Partition function of an Ising spin glass on a random graph

Spins σ = ±1 on sites a to m have H = −ΣJσσ′ over 27 bonds.
J = 1: ci, fh, gi, kl, km
J = −1: ae, aj, bl, cd, ce, cg, ei, fj, gj
J = 2: ai, eg, fl, fm, gl, ij, lm
J = −2: af, bc, bd, ch, dg, gk
Bound ln Z at kT = 3.

Bounds are rounded outwards (lower ones down, upper ones up), and the gaps between them come from the printed numbers.

As a trial state, keep only the tree ae, af, ai, bc, bd, ch, dg, eg, fl, gk, ij, lm. Correlations multiply along it, with t₁ = tanh(1/3) = 0.3215 and t₂ = tanh(2/3) = 0.5828, so the other bonds' J⟨σσ⟩ are: aj via i, −t₂²; bl via dgeaf, −t₁t₂⁵; cd via b, −t₂²; ce via bdg, t₂⁴; cg via bd, t₂³; ci via bdgea, t₁t₂⁵; ei via a, t₁t₂; fh via aegdbc, t₁t₂⁶; fj via ai, t₂³; fm via l, 2t₂²; gi via ea, −t₁t₂²; gj via eai, t₁t₂³; gl via eaf, 2t₁t₂³; kl via geaf, −t₁t₂⁴; km via geafl, −t₁t₂⁵. Gibbs–Bogoliubov adds (t₁t₂ − t₁t₂² + 2t₂³ + 3t₁t₂³ + t₂⁴ − t₁t₂⁴ − t₁t₂⁵ + t₁t₂⁶)/T to 13 ln 2 + ln cosh(1/3) + 11 ln cosh(2/3), so ln Z ≥ 11.592. Retuning the tree's correlations gives 11.777, with fl moving most, to 0.86.

If a random tree contains each bond with probability ρ, then H is the mean of tree models with couplings J/ρ, and convexity bounds ln Z from above. With the three trees
ae, bd, bl, cg, ei, fh, fj, gi, gj, gk, gl, lm
af, ai, aj, bc, bd, ce, ch, ci, eg, fl, fm, kl
af, ai, bc, cd, ch, dg, eg, fl, fm, gl, ij, km
equally likely, ln Z ≤ 13 ln 2 + (32/3) ln cosh(1) + (4/3) ln cosh(2) ≤ 15.405. Weighting all spanning trees by Π|J| makes ρ = |J| times the effective resistance: it runs from about 0.25 on cg to about 0.75 on ch. The unrounded values give 15.340.

Any n sites can hold Σρ ≤ n − 1, and within that limit the best ρ evens out |J|/ρ. Taking the densest part each time, and then contracting it, gives the bonds among a, b, c, d, e, f, g, i, j, k, l, m, with Σ|J| = 37 for eleven tree bonds; then ch, fh, with Σ|J| = 3 for one tree bond. So ln Z ≤ 13 ln 2 + 11 ln cosh(37/33) + ln cosh(1) ≤ 15.264, whatever the signs.

Splitting Z by the relative signs of some spins merges them into one, which feels the sum of their fields. Each line bounds one branch's ln Z with its own best ρ, after any constant ΣJσσ′/T among the merged spins.
c = g: field −2b − 3d + e − 2h + 2i − j − 2k + 2l; −1/3 + 12 ln 2 + 2 ln cosh(7/6) + 7 ln cosh(8/7) + 2 ln cosh(1) ≤ 13.811
c = −g: field −2b + d − 3e − 2h + j + 2k − 2l; 1/3 + 12 ln 2 + 8 ln cosh(13/12) + 3 ln cosh(1) ≤ 13.942
c = g = b: field −5d + e − 2h + 2i − j − 2k + l; −1 + 11 ln 2 + ln cosh(5/3) + 7 ln cosh(22/21) + 2 ln cosh(1) ≤ 11.7944
c = g = −b: field −d + e − 2h + 2i − j − 2k + 3l; 1/3 + 11 ln 2 + 7 ln cosh(8/7) + 2 ln cosh(1) + ln cosh(1/3) ≤ 12.7061
c = −g = b: field −d − 3e − 2h + j + 2k − 3l; −1/3 + 11 ln 2 + 8 ln cosh(9/8) + ln cosh(1) + ln cosh(1/3) ≤ 12.0361
c = −g = −b: field 3d − 3e − 2h + j + 2k − l; 1 + 11 ln 2 + 8 ln cosh(25/24) + 2 ln cosh(1) ≤ 13.2192
The table sums Z over these branches and those of further splits, giving each its own retuned tree for the lower bound. The spins are picked greedily for the upper bound, in an untimed search. Gaps are relative to ln Z − 13 ln 2, which by enumeration is 3.349.
spins merged | ln Z ≥ | ln Z ≤ | gap | time
cg | 11.936 | 14.572 | 79% | 0.1 s
cgb | 12.048 | 13.983 | 58% | 0.2 s
cgbk | 12.171 | 13.633 | 44% | 0.4 s
cgbkf | 12.246 | 13.223 | 29% | 0.5 s
cgbkfa | 12.318 | 12.673 | 11% | 0.9 s
cgbkfai | 12.348 | 12.400 | 1.6% | 1 s
cgbkfail | 12.360 | 12.361 | 0.030% | 0.2 s

Of 13 rings of 3 bonds, afj, aij, bcd, cdg, cgi, egi, gij and gkl are frustrated; of 19 rings of 4 bonds, 9 are frustrated. Enumeration gives the levels −28 (×4), −24 (×4), −22 (×28), −20 (×32), … and ln Z = 12.360. Bethe's choice ρ = 1 gives 12.472, which the bounds already show to be too high. At other temperatures, without branching, ln Z is bounded as follows.
T | tree ≥ | exact | reweighted ≤
12 | 9.17 | 9.24 | 9.47
6 | 9.67 | 9.89 | 10.78
3/2 | 20.19 | 20.29 | 27.51
3/4 | 38.72 | 38.73 | 54.03